A ground-state bootstrap for the Kitaev chain in a field

Each cell n ∈ ℤ has two spins ½, with Pauli matrices (Xₙ, Yₙ, Zₙ) and (X′ₙ, Y′ₙ, Z′ₙ), and

H = Σₙ [−XₙX′ₙ − 2 Y′ₙYₙ₊₁ − 0.25 (Zₙ + Z′ₙ)].

Without a trial state, bound ⟨X′ₙXₙ₊₁⟩ and the energy per cell, e, in every translation-invariant ground state.

Bounds are rounded outwards (lower ones down, upper ones up). Widths and percentages come from the printed bounds.

A ground state is stationary and no local operator A can lower its energy, so ⟨[H, A]⟩ = 0 and ⟨A†[H, A]⟩ ≥ 0. For example,

[H, Xₙ] = 2i(−0.25Yₙ + 2Y′ₙ₋₁Zₙ),
[H, Zₙ] = 2i(−2Y′ₙ₋₁Xₙ + YₙX′ₙ),
[H, X′ₙ] = 2i(−0.25Y′ₙ + 2Z′ₙYₙ₊₁),
[H, Z′ₙ] = 2i(XₙY′ₙ − 2X′ₙYₙ₊₁).

A semidefinite program over locally translation-invariant density matrices on four spins (ordered 1, 1′, 2, …) gives only ⟨X′ₙXₙ₊₁⟩ ≥ −1. Each line adds one equation, or the real part of one inequality, rescaled and with its strings translated to the origin. It was picked for its gain and brevity, from up to 12 violated ones tried at that step. Its value at the previous optimum and the program's new bound follow. Any last steps that gained almost nothing are left out.
- A = X′₁Y₂: ⟨8Z′₁ + X′₁X₂ − Y′₁Y₂ − 4X′₁Z₂X′₂⟩ = 0 (was −1.00), and still ⟨X′ₙXₙ₊₁⟩ ≥ −1.
- A = X′₁ − X₂ + iY′₁Z₂: ⟨Z₁ − 2Z′₁ − 8X₁X′₁ − 16X′₁X₂ − 24Y′₁Y₂ − 16Z′₁Z₂⟩ ≤ −16 (was 55.74), and now ⟨X′ₙXₙ₊₁⟩ ≥ −0.984.

Starting afresh from e ≤ 2.292:
- A = Z′₁ + iX′₁Y₂: ⟨Z₁ + Z′₁ + 8X₁X′₁ + 16Y′₁Y₂⟩ ≥ 16 (was −17.89), and now e ≤ −1.910.
- A = Y₁Y′₁: ⟨Z₁ + Z′₁⟩ ≥ 0 (was −0.71), and now e ≤ −1.999.
The short conditions tried left ⟨X′ₙXₙ₊₁⟩ ≤ 1 almost or wholly unchanged.

The state may be averaged over complex conjugation and over the Pauli strings that commute with H, which settles many equations. With the remaining ones that fit the window (for single strings A within it), and the inequalities of all A on k adjacent spins, the bounds are as follows. Widths are those of e, relative to the estimate |e| ≈ 2.19245 from the trial state below.

spins | k | equations | ⟨X′ₙXₙ₊₁⟩ | e | width / |e| | time
3 | 1 | 4 | −0.994 to 1.000 | −2.307 to −0.499 | 82% | 0.05 s
4 | 2 | 12 | −0.949 to 0.595 | −2.292 to −2.065 | 10% | 0.08 s
5 | 3 | 64 | −0.917 to 0.328 | −2.2157 to −2.122 | 4.3% | 0.6 s
6 | 3 | 240 | −0.917 to 0.319 | −2.2157 to −2.123 | 4.2% | 13 s

A matrix-product state of bond dimension 16 has ⟨X′ₙXₙ₊₁⟩ = −0.8989 and proves e ≤ −2.19245. On five spins:

conditions | ⟨X′ₙXₙ₊₁⟩
equations only | −0.964 to 0.964
equations, k = 1 | −0.956 to 0.964
equations, k = 2 | −0.921 to 0.459
equations, k = 3 | −0.917 to 0.328
e ≤ −2.19245 only | −0.996 to 0.354
equations, k = 3, e ≤ −2.19245 | −0.914 to 0.068

On five spins positivity alone gives e ≥ −2.2160, and commutators raise that to −2.2157, closing about 1% of its gap to −2.19245. Without a trial state, the best bounds are −0.917 ≤ ⟨X′ₙXₙ₊₁⟩ ≤ 0.319 and −2.2157 ≤ e ≤ −2.123. They come from the first table's row for six spins. The programs' certificates are not printed.